Casimir bounds for Cr₈ as a pair of butterflies linked at the bodies

All 8 sites are Cr³⁺ (s = 3/2). H = Σ J Sᵢ·Sⱼ over 12 bonds (model values, cm⁻¹):
J = 12 on 1–2, 5–6
J = 10 on 1–5, 2–6
J = 6 on 1–3, 1–4, 2–3, 2–4, 5–7, 5–8, 6–7, 6–8
Bound E₀, the lowest of its 65,536 energies, by splitting H into solvable pieces.

Bounds are rounded outwards (lower ones down, upper ones up). Gaps, the slack and its shares come from the printed numbers.

If H is a sum of pieces, E₀ is at least the sum of their lowest eigenvalues. S(A) sums the spins on the sites A, so S(A)² = Σ s(s+1) + 2Σ Sᵢ·Sⱼ. Two such spins of sizes a and b, coupled to c (written a ⊗ b → c), have S(A)·S(B) = [c(c+1) − a(a+1) − b(b+1)]/2. Images are under the 16 symmetries generated by (7 8), (3 4), (1 2)(5 6) and (1 5)(2 6)(3 7)(4 8).

Minimizing each bond, E₀ ≥ −2×12×(3/2)×(3/2 + 1) − 8×6×(3/2)×(3/2 + 1) − 2×10×(3/2)×(3/2 + 1) = −345. That would need S₁·S(2,3,4,5) = −4×3.75 = −15, below its minimum −10.5.

A star is a site with some of its neighbours. A linear program shares the couplings among stars:
  5 S₁·S(2,3,4,5) ≥ −5×(3/2)×(6 + 1) = −52.5; likewise S₂·S(1,3,4,6), S₅·S(1,6,7,8) and S₆·S(2,5,7,8)
  S₁·S(2,3,4) ≥ −(3/2)×(9/2 + 1) = −8.25; likewise S₂·S(1,3,4), S₅·S(6,7,8) and S₆·S(5,7,8)
Pairs in several pieces get their full J: 2×5 + 2×1 = 12 on 1–2; 5 + 1 = 6 on 1–3; 2×5 = 10 on 1–5 (and pairs equivalent by symmetry). So E₀ ≥ −4×52.5 − 4×8.25 = −243. No weights do better: ⟨Sᵢ·Sⱼ⟩ = −2.25 on 1–2, 1–5, 2–6, 5–6; −3 on 1–3, 1–4, 2–3, 2–4, 5–7, 5–8, 6–7, 6–8 obeys all such inequalities at this energy. But it makes S(1,2,3)² = 11.25 + 2×(−2.25 − 2×3) = −5.25, below its minimum 0.75.

Adding triangles:
  3 S(1,2,3)² ≥ 3×(1/2)×(3/2) = 2.25; likewise S(1,2,4)², S(5,6,7)² and S(5,6,8)²
  10 S₁·S₅ ≥ −10×(3/2)×(3/2 + 1) = −37.5; likewise S₂·S₆
Pairs in several pieces get their full J: 2×6 = 12 on 1–2 (and pairs equivalent by symmetry). Subtract the squares' s(s+1) terms, 36×3.75 = 135. So E₀ ≥ 4×2.25 − 2×37.5 − 135 = −201. Bicliques such as S(1,2)·S(3,4) gain nothing.

S(A)², S(B)² and S(A)·S(B) commute, so mixed pieces are solvable too, bonded or not:
  0.75 S(1,2)·S(3,4,5,6) + 1.225 S(1,2)² + 0.075 S(3,4,5,6)² is least at 2 ⊗ 6 → 4: 0.75×(−14) + 1.225×6 + 0.075×42 = 0 [2 images]
  1.45 S₁·S(2,3,4,5) + 0.225 S(2,3,4,5)² is least at 3/2 ⊗ 4 → 5/2: 1.45×(−7.5) + 0.225×20 = −6.375 [4 images]
  1.4 S₁·S(2,3,5) + 0.3 S(2,3,5)² is least at 3/2 ⊗ 7/2 → 2: 1.4×(−6.75) + 0.3×15.75 = −4.725 [8 images]
  0.45 S(1,2)·S(3,4) + 0.45 S(1,2)² − 0.525 S(3,4)² is least at 2 ⊗ 3 → 1: 0.45×(−8) + 0.45×6 − 0.525×12 = −7.2 [2 images]
  −1.2 S₁·S(6,7) + 0.45 S(6,7)² is least at 3/2 ⊗ 2 → 7/2: −1.2×3 + 0.45×6 = −0.9 [8 images]
Pairs in several pieces get their full J: 2.45 + 2×1.45 + 4×1.4 + 0.9 + 0.15 = 12 on 1–2; 1.45 + 1.4 + 0.9 + 0.75 + 0.6 + 2×0.45 = 6 on 1–3; 2×1.45 + 4×1.4 + 2×0.75 = 10 on 1–5; 2×0.75 + 4×0.6 + 2×0.45 − 4×1.2 = 0 on 1–6; 0.6 + 0.45 + 0.15 − 1.2 = 0 on 1–7; 2×0.45 + 0.15 − 1.05 = 0 on 3–4 (and pairs equivalent by symmetry). Subtract the squares' s(s+1) terms, 23.2×3.75 = 87. So E₀ ≥ −4×6.375 − 8×4.725 − 2×7.2 − 8×0.9 − 87 = −171.9.

Any state's mean energy bounds E₀ from above. A collinear state with 2, 5 down frustrates 1–3, 1–4, 6–7, 6–8 and gives −2×27 − 2×22.5 − 4×13.5 + 4×13.5 = −99. In a coupled state Sᵢ acts as gᵢS(A) (projection theorem), with g = 1 at first. Joining A to B adds the energy K times the product S(A)·S(B), where K = Σ J gᵢgⱼ over the bonds between them:
  Align S(1,6) to 3: g = 1/2.
  Align S(2,5) to 3: g = 1/2.
  Align S(3,4,7,8) to 6: g = 1/4.
  S(1,6) with S(2,5), 3 ⊗ 3 → 1: product (2 − 12 − 12)/2 = −11, K = 2×12×(1/2)×(1/2) + 2×10×(1/2)×(1/2) = 11, energy −121; g scales by 1/2 and 1/2.
  S(1,2,5,6) with S(3,4,7,8), 1 ⊗ 6 → 5: product (30 − 2 − 42)/2 = −7, K = 8×6×(1/4)×(1/4) = 3, energy −21.
So E₀ ≤ −121 − 21 = −142, with S = 5.

method | certified E₀ | relative gap to −160.40
12 bonds | ≥ −345.00 | 115%
+ 48 stars | ≥ −243.00 | 51%
+ 4 triangles | ≥ −201.00 | 25%
+ 3 bicliques | ≥ −201.00 | 25%
24 pieces as above | ≥ −171.90 | 7.2%
best mixed pieces found (0.1 s) | ≥ −171.73 | 7.1%
SDP, ⟨O†O⟩ ≥ 0 for O linear in the spins (7 moments, <0.1 s) | ≥ −210.01 | 31%
SDP, O quadratic (67 moments, 0.1 s) | ≥ −165.00 | 2.9%
collinear | ≤ −99.00 | 38%
coupled | ≤ −142.00 | 11%
matrix-product state (16 multiplets kept, S = 0, 0.6 s) | ≤ −160.40 | 0

Uncertified ⟨Sᵢ·Sⱼ⟩, averaged over images, in the matrix-product state (coupled state in brackets): −1.40 (−2.75) on 1–2, −1.44 (−0.44) on 1–3, −2.88 (−2.75) on 1–5. The last split's slack, −160.4 + 171.9 = 11.5, divides among its pieces by how far their means in that state (from unrounded correlations) exceed their minima:
piece | mean | minimum | share with images
1.4 S₁·S(2,3,5) + 0.3 S(2,3,5)² | −4.15 | −4.725 | 40%
1.45 S₁·S(2,3,4,5) + 0.225 S(2,3,4,5)² | −5.76 | −6.375 | 21%
−1.2 S₁·S(6,7) + 0.45 S(6,7)² | −0.62 | −0.9 | 19%
0.75 S(1,2)·S(3,4,5,6) + 1.225 S(1,2)² + 0.075 S(3,4,5,6)² | 0.68 | 0 | 12%
0.45 S(1,2)·S(3,4) + 0.45 S(1,2)² − 0.525 S(3,4)² | −6.78 | −7.2 | 7%
Rounding makes the shares total 99%.